From D towards DQG, one inequality at a time: the cyclobutenyl radical (C₄H₅) with C1–C2 and C2–C3 at 1.8 Å, (7e, 7o)

The model geometry is C2v, with these bond lengths in Å: C1–C2, C2–C3 1.39; C1–C4, C3–C4 1.52; C1–H1, C3–H3 1.07; C2–H2 1.08; C4–H4, C4–H5 1.09. Angles: C3–C4–C1 84°, H4–C4–C1 116°, H1–C1–C4 133°. Dihedrals: C3–C4–C1–C2 0°, H4–C4–C1–C2 about 116°, H1–C1–C4–C3 180°, H2–C2–C1–C4 180°. From there C1–C2 and C2–C3 are set to 1.8 Å, with the other exactly given coordinates fixed. H is the Coulomb Hamiltonian of 7 electrons in the 7 natural orbitals of a ²A₂ CASSCF/6-31G solution, with 11 inner orbitals (7 a₁, 1 b₁, 3 b₂) kept full. This finite model is defined by its integrals in double precision, and its lower bounds say nothing about the continuum.

Orbitals (C2v labels; main atomic weights):
1 (a₁): σ(C1–C2, C2–C3); C1/C3 2p 39%, C2 2p 26%, C2 2s 26%
2 (b₂): σ(C1–C2, C2–C3); C2 2p 51%, C1/C3 2p 33%
3 (b₁): π(C1–C2, C2–C3); C1/C3 2p 50%, C2 2p 47%
4 (a₂): nonbonding; C1/C3 2p 99%
5 (b₁): π*(C1–C2, C2–C3); C2 2p 53%, C1/C3 2p 44%
6 (b₂): σ*(C1–C2, C2–C3); C2 2p 48%, C1/C3 2p 31%
7 (a₁): σ*(C1–C2, C2–C3); C1/C3 2p 37%, C2 2s 29%, C2 2p 16%

The determinant Φ with occupations |2221000⟩ and unpaired spins up lies at −153.9923 hartree. E is H's lowest doublet eigenvalue, in millihartree (mEh) from there, and −E will be called the correlation energy. Starting from the D lower bound, how much does each short violated inequality of type Q or G buy?

Energy bounds are rounded outwards (lower ones down, upper ones up). The gaps and percentages that follow come from the printed numbers.

⟨H⟩ is linear in the one- and two-electron density matrices (the moments), so its minimum under conditions that every state obeys is a lower bound, here certified in interval arithmetic. The minimizing moments are called the optimum. With annihilators a, occupations n = a†a and their total N, ⟨B†B⟩ ≥ 0 for any linear combination B of monomials aa (D), a†a† (Q) or a†a (G). With S_z = S = 1/2, the sum rules are ⟨X(N↑ − 4)⟩ = ⟨X(N↓ − 3)⟩ = ⟨XS₊⟩ = 0 for X = 1 or a†a.

Full CI (196 ²A₂ functions) gives a state Ψ with the leading weights |2221000⟩ 0.757, |2211100⟩ 0.099, |2201200⟩ 0.049, |2111110⟩ 0.017, |1121011⟩ 0.013, |2021020⟩ 0.012 and occupations 1.947, 1.908, 1.750, 0.999, 0.250, 0.085, 0.061. Ψ proves E ≤ −169.55 and is numerically exact, so a lower bound's gap to that is its own slack. D gives E ≥ −2337.9, a gap of 1279% of the correlation energy, and DQG gives E ≥ −185.08 (9.2%, in 0.3 s). Each step below finds a few monomials that expose a violation in the last optimum, imposes the condition on all their combinations (a small block of its matrix), and minimizes again. Progress is given as a share of the way from D to DQG. Moments are uncertified, and those of the D optimum include the occupations 3.228, 3.260, 0.028, 0.020, 0.003, 0.209, 0.251.

Step 1. The optimum violates G on orbitals 1, 2 [σ(C1–C2, C2–C3)]. For B = a†₂↑a₁↑, B†B = n₁↑(1−n₂↑) = n₁↑ − n₁↑n₂↑ has the mean 0.042 in Ψ, but −3.542 in that optimum. Then E ≥ −2111.6, up by 226.3, and 11% of the way.

Step 2. The optimum violates G on orbitals 1, 2 [σ(C1–C2, C2–C3)]. Take B₁ = a†₁↓a₂↑ and B₂ = a†₂↓a₁↑.
rounded mean of | Ψ | after step 1
B₁†B₁ = (1−n₁↓)n₂↑ = n₂↑ − n₁↓n₂↑ | 0.017 | 0.362
B₂†B₂ = n₁↑(1−n₂↓) = n₁↑ − n₁↑n₂↓ | 0.039 | −0.003
B₁†B₂ = a†₂↑a₁↓a†₂↓a₁↑ = −a†₂↑a†₂↓a₁↓a₁↑ | −0.009 | 2.214
The last column's −0.003 for B₂ is already impossible, and the cross term makes it worse. For B = B₁ − B₂, ⟨B†B⟩ = 0.362 − 0.003 − 2×2.214 = −4.069, against 0.074 in Ψ. Then E ≥ −2007.9, up by 103.7, and 15% of the way.

Step 3. The optimum violates G on orbitals 1 [σ(C1–C2, C2–C3)] and 3 [π(C1–C2, C2–C3)]. For B = a†₁↑a₃↑, B†B = (1−n₁↑)n₃↑ = n₃↑ − n₁↑n₃↑ has the mean 0.023 in Ψ, but −1.622 in that optimum. Then E ≥ −1973.7, up by 34.2, and 17% of the way.

Step 4. The optimum violates G on orbitals 1 [σ(C1–C2, C2–C3)] and 4 [nonbonding]. For B = a†₁↑a₄↑, B†B = (1−n₁↑)n₄↑ = n₄↑ − n₁↑n₄↑ has the mean 0.024 in Ψ, but −1.546 in that optimum. Then E ≥ −1905.2, up by 68.5, and 20% of the way.

Step 5. The optimum violates G on orbitals 1 [σ(C1–C2, C2–C3)] and 4 [nonbonding]. For B = a†₁↑a₄↓, B†B = (1−n₁↑)n₄↓ = n₄↓ − n₁↑n₄↓ has the mean 0.002 in Ψ, but −1.015 in that optimum. Then E ≥ −1895.8, up by 9.4, and 21% of the way.

Step 6. The optimum violates G on orbitals 1, 2 [σ(C1–C2, C2–C3)], 3 [π(C1–C2, C2–C3)] and 4 [nonbonding]. Take B₁ = a†₁↑a₄↓ and B₂ = a†₂↑a₃↓.
rounded mean of | Ψ | after step 5
B₁†B₁ = (1−n₁↑)n₄↓ = n₄↓ − n₁↑n₄↓ | 0.002 | 0.000
B₂†B₂ = (1−n₂↑)n₃↓ = n₃↓ − n₂↑n₃↓ | 0.025 | −0.137
B₁†B₂ = a†₄↓a₁↑a†₂↑a₃↓ = −a†₂↑a†₄↓a₃↓a₁↑ | −0.002 | 1.178
The last column's −0.137 for B₂ is already impossible, and the cross term makes it worse. For B = B₁ − B₂, ⟨B†B⟩ = 0.000 − 0.137 − 2×1.178 = −2.493, against 0.031 in Ψ. Then E ≥ −1795.3, up by 100.5, and 25% of the way.

Step 7. The optimum violates G on orbitals 1, 2 [σ(C1–C2, C2–C3)], 3 [π(C1–C2, C2–C3)] and 4 [nonbonding]. Take B₁ = a†₃↑a₄↑ and B₂ = a†₁↓a₂↓.
rounded mean of | Ψ | after step 6
B₁†B₁ = (1−n₃↑)n₄↑ = n₄↑ − n₃↑n₄↑ | 0.086 | 0.088
B₂†B₂ = (1−n₁↓)n₂↓ = n₂↓ − n₁↓n₂↓ | 0.026 | −0.148
B₁†B₂ = a†₄↑a₃↑a†₁↓a₂↓ = a†₁↓a†₄↑a₃↑a₂↓ | 0.004 | −1.206
The last column's −0.148 for B₂ is already impossible, and the cross term makes it worse. For B = B₁ + B₂, ⟨B†B⟩ = 0.088 − 0.148 − 2×1.206 = −2.472, against 0.120 in Ψ. Then E ≥ −1768.8, up by 26.5, and 26% of the way.

Step 8. The optimum violates G on orbitals 1 [σ(C1–C2, C2–C3)], 3 [π(C1–C2, C2–C3)] and 5 [π*(C1–C2, C2–C3)]. Take B₁ = a†₅↑a₁↓ and B₂ = a†₃↑a₁↓.
rounded mean of | Ψ | after step 7
B₁†B₁ = n₁↓(1−n₅↑) = n₁↓ − n₁↓n₅↑ | 0.820 | −0.203
B₂†B₂ = n₁↓(1−n₃↑) = n₁↓ − n₁↓n₃↑ | 0.079 | −0.355
B₁†B₂ = −n₁↓a†₃↑a₅↑ | 0.149 | 1.272
The last column's −0.355 for B₂ is already impossible, and the cross term makes it worse. For B = B₁ − B₂, ⟨B†B⟩ = −0.203 − 0.355 − 2×1.272 = −3.102, against 0.601 in Ψ. Then E ≥ −1734.0, up by 34.8, and 28% of the way.

Step 9. The optimum violates G on orbitals 1 [σ(C1–C2, C2–C3)] and 4 [nonbonding]. For B = a†₁↓a₄↑, B†B = (1−n₁↓)n₄↑ = n₄↑ − n₁↓n₄↑ has the mean 0.022 in Ψ, but −0.888 in that optimum. Then E ≥ −1709.3, up by 24.7, and 29% of the way.

Step 10. The optimum violates G on orbitals 2 [σ(C1–C2, C2–C3)] and 4 [nonbonding]. For B = a†₂↑a₄↓, B†B = (1−n₂↑)n₄↓ = n₄↓ − n₂↑n₄↓ has the mean 0.004 in Ψ, but −0.751 in that optimum. Then E ≥ −1680.1, up by 29.2, and 31% of the way.

Some later steps, taken in the same way:
step | type | the block's lowest eigenvalue | E ≥ | of the way | gap over −E
15 | G | −0.59 | −1600.5 | 34% | 844%
20 | G | −0.66 | −1466.2 | 40% | 765%
30 | G | −0.48 | −1344.0 | 46% | 693%
40 | G | −0.35 | −1274.2 | 49% | 652%

At step 10, withdrawing the block of step 1, 2, 3, 4, 5, 6, 7, 8, 9 or 10 would cost 77.4, 162.2, 98.5, 58.1, under 0.1, 57.0, 49.3, 60.3, 26.7 or 29.2 mEh. After step 40, the whole matrices still have an eigenvalue of −0.43 in Q and −2.4 in G.